A two-dimensional one-electron molecule with light nuclei: a lower bound from the local energy, built term by term

Particles 1, 2 and 3 move in the xy plane with masses 40, 40 and 1 and charges 1, 1 and −1, and their centre of mass is at rest. The distances of 1 and 2 from 3 are a and b, and from each other u. Throughout, ∇² stands for Σ∇ᵢ²/mᵢ and ∇f·∇g for Σ∇ᵢf·∇ᵢg/mᵢ, summed over the moving particles. E is the ground-state energy. In units with ħ = 1, in which the Coulomb energy of unit charges at unit distance is 1,
  H = −∇²/2 + V, with V = −1/a − 1/b + 1/u.
A large variational calculation gives E ≈ −2.5176 (computed), and the continuum starts at −80/41. The task is to prove a lower bound without a basis set.

The configurations are |a − b| ≤ u ≤ a + b. The cosines of the triangle's angles at 1, 2 and 3 are c₁ = (a² + u² − b²)/(2au), c₂ = (b² + u² − a²)/(2bu) and c = (a² + b² − u²)/(2ab). The lowest state is unique and has no nodes, so it is a function of a, b and u that is symmetric in a and b. With Δ = ∇²,
  |∇a|² = 41/40, |∇b|² = 41/40, |∇u|² = 1/20, ∇a·∇b = c, ∇a·∇u = c₁/40, ∇b·∇u = c₂/40, Δa = 41/(40a), Δb = 41/(40b), Δu = 1/(20u).

The local energy of φ = exp(−S) is
  W = Hφ/φ = V + ΔS/2 − |∇S|²/2.
For any state ψ of this form, integration by parts gives ⟨ψ|H − W|ψ⟩ = ∫|∇ψ − ψ∇φ/φ|²/2 ≥ 0, so E ≥ inf W (Barta's inequality). Here S must be finite inside the region. It may have cusps, but no kink across a surface, which would add a delta function to W. W is concave in the coefficients of S, so optimizing them is a convex problem with one constraint for each configuration, and only a few constraints are active. Adding a multiple of f to S changes W at the rate Δf/2 − ∇S·∇f. It can raise the best bound by at most its coefficient times the sum of these rates, weighted by the active constraints' Lagrange multipliers. Limits are for ε → 0⁺. Where W diverges, the constraint is that its leading coefficient is not negative, and the rates are those of that coefficient. The rates use the printed coefficients. Multipliers and optimized values are only computed. The multipliers add up to 1, apart from those where W diverges, and negligible ones are left out. “Proved” means that W ≥ the bound, with its denominators cleared, was verified rigorously for all configurations by Bernstein subdivision. Proved bounds are rounded down, and the gaps and their percentages come from the bounds and E as printed.

Start with S = α(a + b) + βu, for which
  W = (41α − 80)/(80a) + (41α − 80)/(80b) + (β + 40)/(40u) − 41α²/40 − β²/40 − α²c − αβc₁/40 − αβc₂/40.
With β = 0 and α = 1.96, E ≥ −7.8 is proved, which leaves a gap of 5.3 to the computed E.
At the optimum, the active constraints are:
  (1) a = 1/ε + 0.5, b = 0.5, u = 1/ε (particle 1 far away, in line on the same side of 3): W → −81α²/40 − β²/40 + 41α/40 − 2, multiplier 1
  (2) a = 0.5 + ε, b = ε, u = 0.5 (particle 2 at 3, in line on the same side of 3): εW → 41α/80 − 1, multiplier 13
Constraint (1) lies on a = 1/ε + b, u = 1/ε, where
  W → (41α − 80)/(80b) − 81α²/40 − β²/40.

Each new term comes from a scan of simple ones, with constants sized from the variational wave function. Every candidate in turn is added, with all the coefficients roughly optimized, and one is picked by how much of the gap it closes, with a penalty for a long Δf. The other candidates shown are sampled afterwards, favouring those that gain, but leaving out any that beat it or nearly tie. Pairs of the candidates shown are tried too, though some may be skipped. A pair is kept only if it looks clearly better than those tried that include the term picked and have no tiny coefficient. The search also tries dropping a term that it added earlier, or changing any constant in it. These tries are reported only when they are adopted.

Round 1. About 130 candidates are tried for a term γf, including these:
  f = u²/(0.5 + a + b + u), Δf = 1/(5(0.5 + a + b + u)) − 41u²/(40a(0.5 + a + b + u)²) − 41u²/(40b(0.5 + a + b + u)²) − u(5 + 2c₁ + 2c₂)/(20(0.5 + a + b + u)²) + u²(42 + 40c + c₁ + c₂)/(10(0.5 + a + b + u)³).
  f = ln(2 + a) + ln(2 + b), Δf = 41/(40a(2 + a)) − 41/(40(2 + a)²) + 41/(40b(2 + b)) − 41/(40(2 + b)²).
  f = a²/(0.5 + a + b + u) + b²/(0.5 + a + b + u).
  f = ln(1 + a + b − u), Δf = 41/(40a(1 + a + b − u)) + 41/(40b(1 + a + b − u)) − 1/(20u(1 + a + b − u)) − (42 + 40c − c₁ − c₂)/(20(1 + a + b − u)²).
The rates are left out, because not all their weighted sums are reliable.
With all the coefficients optimized again:
  f | best γ | bound
  u²/(0.5 + a + b + u) | no gain (meaning under about 1% of what is left to gain)
  ln(2 + a) + ln(2 + b) | 6.2 | −5.3
  a²/(0.5 + a + b + u) + b²/(0.5 + a + b + u) | −2.0 | −4.2
  ln(1 + a + b − u) | no gain
Keep a²/(0.5 + a + b + u) + b²/(0.5 + a + b + u), so that S = α(a + b) + βu + γ(a²/(0.5 + a + b + u) + b²/(0.5 + a + b + u)).
With γ = −2.1, β = 0.9 and α = 1.97, E ≥ −4.24 is proved, which leaves a gap of 1.7.
At the optimum, the active constraints are:
  (1) a = 1/ε² + 1/ε, b = 1/ε, u = 1/ε² (both far away, in line on the same side of 3): W → −81α²/40 − 81αγ/80 − β²/40 − βγ/80 − 41γ²/320, multiplier 0.59
  (2) a = 0.23, b = 0.06, u = 0.225 (78° apart as seen from 3): multiplier 0.41
  (3) a = ε + ε², b = ε², u = ε (both at 3, in line on the same side of 3): ε²W → 41α/80 − 1, multiplier 1.1

Round 2. About 130 candidates are tried for a term δf, including these:
  f = ln(1 + a + b − u).
  f = (a − u)/(5 + a + u) + (b − u)/(5 + b + u).
  f = b/(5 + a + u) + a/(5 + b + u).
  f = ln(0.5 + a + b − u), Δf = 41/(40a(0.5 + a + b − u)) + 41/(40b(0.5 + a + b − u)) − 1/(20u(0.5 + a + b − u)) − (42 + 40c − c₁ − c₂)/(20(0.5 + a + b − u)²).
  f = u²/(0.3 + a + b), Δf = 1/(5(0.3 + a + b)) − 41u²/(40a(0.3 + a + b)²) − 41u²/(40b(0.3 + a + b)²) − u(c₁ + c₂)/(10(0.3 + a + b)²) + u²(41 + 40c)/(10(0.3 + a + b)³).
  f = ln(0.05 + (a − u)²) + ln(0.05 + (b − u)²).
  f = u²/(3 + a + b), Δf = 1/(5(3 + a + b)) − 41u²/(40a(3 + a + b)²) − 41u²/(40b(3 + a + b)²) − u(c₁ + c₂)/(10(3 + a + b)²) + u²(41 + 40c)/(10(3 + a + b)³).
With all the coefficients optimized again:
  f | rates at (1), (2), (3) | weighted sum | best δ | bound
  ln(1 + a + b − u) | 0, 5.5, 0.51 | 2.8 | 0.15 | −3.98
  (a − u)/(5 + a + u) + (b − u)/(5 + b + u) | 0, 1.3, 0.10 | 0.64 | 1.2 | −3.75
  b/(5 + a + u) + a/(5 + b + u) | 0, 1.2, 0.10 | 0.60 | 1.2 | −3.81
  ln(0.5 + a + b − u) | 0, 8.6, 1.0 | 4.6 | 0.065 | −4.07
  u²/(0.3 + a + b) | 5.8, −0.34, 0 | 3.3 | 0.70 | −3.19
  ln(0.05 + (a − u)²) + ln(0.05 + (b − u)²) | 0, −2.6, 0 | −1.1 | no gain
  u²/(3 + a + b) | 5.8, −0.011, 0 | 3.4 | 0.71 | −3.70
Keep u²/(0.3 + a + b), so that S = α(a + b) + βu + γ(a²/(0.5 + a + b + u) + b²/(0.5 + a + b + u)) + δu²/(0.3 + a + b).
With δ = 0.7, γ = −1.92, β = −0.07 and α = 2.172, E ≥ −3.21 is proved, which leaves a gap of 0.69.
At the optimum, the active constraints are:
  (1) a = 0.558, b = 0.134, u = 0.424 (in line on the same side of 3): multiplier 0.51
  (2) a = 0.205, b = 0.185, u = 0.39 (in line on opposite sides of 3): multiplier 0.28
  (3) a = 1.76/ε, b = 0.76/ε, u = 1/ε (both far away, in line on the same side of 3): multiplier 0.21
  (4) a = 1/ε + ε, b = ε, u = 1/ε (particle 2 at 3, particle 1 far away, in line on the same side of 3): εW → 41α/80 − 41γ/320 − 41δ/80 − 1, multiplier 0.43

Round 3. About 130 candidates are tried for a term ηf, including these:
  f = 1/(5 + a + u) + 1/(5 + b + u), Δf = −41/(40a(5 + a + u)²) − 1/(20u(5 + a + u)²) + (43 + 2c₁)/(20(5 + a + u)³) − 41/(40b(5 + b + u)²) − 1/(20u(5 + b + u)²) + (43 + 2c₂)/(20(5 + b + u)³).
  f = (a − u)²/(0.5 + a + u)² + (b − u)²/(0.5 + b + u)².
  f = ln(0.2 + a²) + ln(0.2 + b²), Δf = 41/(10(0.2 + a²)) − 41a²/(10(0.2 + a²)²) + 41/(10(0.2 + b²)) − 41b²/(10(0.2 + b²)²).
  f = (a − b)²/(0.3 + a + b)², Δf = 41(a − b)/(20a(0.3 + a + b)²) − 41(a − b)/(20b(0.3 + a + b)²) + (41 − 40c)/(10(0.3 + a + b)²) − 41(a − b)²/(20a(0.3 + a + b)³) − 41(a − b)²/(20b(0.3 + a + b)³) + 3(41 + 40c)(a − b)²/(10(0.3 + a + b)⁴).
  f = ab/(0.3 + a + b), Δf = 41a/(40b(0.3 + a + b)) + 41b/(40a(0.3 + a + b)) + 2c/(0.3 + a + b) − a(123 + 80c)/(40(0.3 + a + b)²) − b(123 + 80c)/(40(0.3 + a + b)²) + ab(41 + 40c)/(10(0.3 + a + b)³).
With all the coefficients optimized again:
  f | rates at (1), (2), (3), (4) | weighted sum | best η | bound
  1/(5 + a + u) + 1/(5 + b + u) | 0.038, −0.15, 0, 0 | −0.023 | no gain
  (a − u)²/(0.5 + a + u)² + (b − u)²/(0.5 + b + u)² | 1.7, 1.1, 0, 0 | 1.2 | 0.13 | −3.12
  ln(0.2 + a²) + ln(0.2 + b²) | 0.077, 14, 0, 0 | 4.0 | 0.11 | −3.02
  (a − b)²/(0.3 + a + b)² | 0.23, 8.5, 0, 0 | 2.5 | 0.080 | −3.11
  ab/(0.3 + a + b) | 0.195, −0.415, −1.47, 0.513 | −0.10 | no gain
Some of their pairs, including the one that looked best, as ηf + ζg:
  f | g | best η, ζ | bound
  (a − u)²/(0.5 + a + u)² + (b − u)²/(0.5 + b + u)² | ln(0.2 + a²) + ln(0.2 + b²) | 0.18, 0.066 | −2.98
  ln(0.2 + a²) + ln(0.2 + b²) | ab/(0.3 + a + b) | 0.11, −0.034 | −3.01
  1/(5 + a + u) + 1/(5 + b + u) | (a − u)²/(0.5 + a + u)² + (b − u)²/(0.5 + b + u)² | −7.3, 0.31 | −2.92
  ln(0.2 + a²) + ln(0.2 + b²) | (a − b)²/(0.3 + a + b)² | 0.080, 0.038 | −2.99
Keep 1/(5 + a + u) + 1/(5 + b + u) and (a − u)²/(0.5 + a + u)² + (b − u)²/(0.5 + b + u)², so that S = α(a + b) + βu + γ(a²/(0.5 + a + b + u) + b²/(0.5 + a + b + u)) + δu²/(0.3 + a + b) + η(1/(5 + a + u) + 1/(5 + b + u)) + ζ((a − u)²/(0.5 + a + u)² + (b − u)²/(0.5 + b + u)²).
With ζ = 0.3, η = −6, δ = 0.5, γ = −2.34, β = −0.5 and α = 2.16, E ≥ −2.94 is proved, which leaves a gap of 0.42.
At the optimum, the active constraints are:
  (1) a = 0.894, b = 0.274, u = 0.62 (in line on the same side of 3): multiplier 0.57
  (2) a = 0.279, b = 0.233, u = 0.375 (94° apart as seen from 3): multiplier 0.27
  (3) a = 0.225, b = 0.225, u = 0.45 (in line on opposite sides of 3): multiplier 0.11
  (4) a = 1/ε² + 0.5/ε, b = 0.5/ε, u = 1/ε² + 1/ε (both far away, in line on opposite sides of 3): W → −α²/40 − αβ/20 − αδ/20 − β²/40 − βδ/20 − 81γ²/160 − δ²/40, multiplier 0.05
  (5) a = 0.8 + ε, b = ε, u = 0.8 (particle 2 at 3, in line on the same side of 3): εW → 41α/80 − 164γ/2205 − 164δ/605 − 1722ζ/2197 − 205η/13456 − 1, multiplier 1.9

Round 4. About 30 candidates are tried for a term κf, including these:
  f = ab/(0.3 + a + b)², Δf = 41a/(40b(0.3 + a + b)²) + 41b/(40a(0.3 + a + b)²) + 2c/(0.3 + a + b)² − a(123 + 80c)/(20(0.3 + a + b)³) − b(123 + 80c)/(20(0.3 + a + b)³) + 3ab(41 + 40c)/(10(0.3 + a + b)⁴).
  f = 1/(0.5 + a + b + u), Δf = −41/(40a(0.5 + a + b + u)²) − 41/(40b(0.5 + a + b + u)²) − 1/(20u(0.5 + a + b + u)²) + (42 + 40c + c₁ + c₂)/(10(0.5 + a + b + u)³).
  f = ab/(0.5 + a + b + u).
  f = b/(5 + a + u) + a/(5 + b + u).
With all the coefficients optimized again:
  f | rates at (1), (2), (3), (4), (5) | weighted sum | best κ | bound
  ab/(0.3 + a + b)² | −0.57, −0.89, −1.1, 0, 0.34 | −0.040 | no gain
  1/(0.5 + a + b + u) | 0.932, 0.161, −2.17, 0, −0.116 | 0.12 | 0.16 | −2.91
  ab/(0.5 + a + b + u) | −0.405, −0.0753, −0.121, −1.21, 0.195 | 0.046 | 0.94 | −2.89
  b/(5 + a + u) + a/(5 + b + u) | −0.53, 0.21, 0.82, 0, 0.065 | −0.032 | −4.5 | −2.87
Keep b/(5 + a + u) + a/(5 + b + u), so that S = α(a + b) + βu + γ(a²/(0.5 + a + b + u) + b²/(0.5 + a + b + u)) + δu²/(0.3 + a + b) + η(1/(5 + a + u) + 1/(5 + b + u)) + ζ((a − u)²/(0.5 + a + u)² + (b − u)²/(0.5 + b + u)²) + κ(b/(5 + a + u) + a/(5 + b + u)).
With κ = −4, ζ = 0.3, η = −28.2, δ = 0.36, γ = −1.94, β = −1.5 and α = 2, E ≥ −2.89 is proved, which leaves a gap of 0.37.
At the optimum, the active constraints are:
  (1) a = 0.45, b = 0.243, u = 0.441 (72° apart as seen from 3): multiplier 0.53
  (2) a = 0.94, b = 0.33, u = 0.61 (in line on the same side of 3): multiplier 0.31
  (3) a = 0.6055, b = 0.0625, u = 0.668 (in line on opposite sides of 3): multiplier 0.13
  (4) a = 1.16/ε, b = 0.16/ε, u = 1/ε (both far away, in line on the same side of 3): multiplier 0.03
  (5) a = 0.6 + ε, b = ε, u = 0.6 (particle 2 at 3, in line on the same side of 3): the coefficient of 1/ε in W, multiplier 0.69

Round 5. About 25 candidates are tried for a term νf, including these:
  f = ln(0.2 + u), Δf = 1/(4u(1 + 5u)²).
  f = ln(0.2 + a + b − u), Δf = 41/(40a(0.2 + a + b − u)) + 41/(40b(0.2 + a + b − u)) − 1/(20u(0.2 + a + b − u)) − (42 + 40c − c₁ − c₂)/(20(0.2 + a + b − u)²).
  f = (a − b)²/(0.3 + a + b), Δf = 41(a − b)/(20a(0.3 + a + b)) − 41(a − b)/(20b(0.3 + a + b)) + (41 − 40c)/(10(0.3 + a + b)) − 41(a − b)²/(40a(0.3 + a + b)²) − 41(a − b)²/(40b(0.3 + a + b)²) + (41 + 40c)(a − b)²/(10(0.3 + a + b)³).
  f = 1/(0.5 + a + b + u).
  f = ln(0.5 + a + b + u), Δf = 41/(40a(0.5 + a + b + u)) + 41/(40b(0.5 + a + b + u)) + 1/(20u(0.5 + a + b + u)) − (42 + 40c + c₁ + c₂)/(20(0.5 + a + b + u)²).
  f = au/(5 + a + u) + bu/(5 + b + u).
With all the coefficients optimized again:
  f | rates at (1), (2), (3), (4), (5) | weighted sum | best ν | bound
  ln(0.2 + u) | −0.094, 0.0029, −0.12, 0, 0 | −0.065 | −3.2 | −2.75
  ln(0.2 + a + b − u) | −7.8, −6.9, 45, 0, 2.6 | 1.4 | 0.016 | −2.86
  (a − b)²/(0.3 + a + b) | 1.3, 0.16, −4.4, 2.8, −0.91 | −0.38 | −0.043 | −2.86
  1/(0.5 + a + b + u) | 0.87, 0.91, −2.6, 0, −0.18 | 0.28 | 0.057 | −2.86
  ln(0.5 + a + b + u) | −0.91, −1.8, 4.8, 0, 0.30 | −0.21 | −0.11 | −2.86
  au/(5 + a + u) + bu/(5 + b + u) | −0.067, −0.32, 0.96, −2.3, 0.055 | −0.041 | −0.27 | −2.86
Keep ln(0.2 + u), so that S = α(a + b) + βu + γ(a²/(0.5 + a + b + u) + b²/(0.5 + a + b + u)) + δu²/(0.3 + a + b) + η(1/(5 + a + u) + 1/(5 + b + u)) + ζ((a − u)²/(0.5 + a + u)² + (b − u)²/(0.5 + b + u)²) + κ(b/(5 + a + u) + a/(5 + b + u)) + ν ln(0.2 + u).
With ν = −3.3, κ = −4, ζ = 0.35, η = −31, δ = 0.3, γ = −2.04, β = 2 and α = 1.95, E ≥ −2.77 is proved, which leaves a gap of 0.25.

In all, S = 1.95(a + b) + 2u − 2.04(a²/(0.5 + a + b + u) + b²/(0.5 + a + b + u)) + 0.3u²/(0.3 + a + b) − 31(1/(5 + a + u) + 1/(5 + b + u)) + 0.35((a − u)²/(0.5 + a + u)² + (b − u)²/(0.5 + b + u)²) − 4(b/(5 + a + u) + a/(5 + b + u)) − 3.3 ln(0.2 + u)
gives E ≥ −2.77. The gap is 4.8% of the first one, and 45% of the binding energy. Optimized, all the terms give −2.75, and leaving out one that was added earlier would give:
  without a²/(0.5 + a + b + u) + b²/(0.5 + a + b + u): −7.7
  without u²/(0.3 + a + b): −2.82
  without 1/(5 + a + u) + 1/(5 + b + u): −2.93
  without (a − u)²/(0.5 + a + u)² + (b − u)²/(0.5 + b + u)²: −3.05
  without b/(5 + a + u) + a/(5 + b + u): −2.89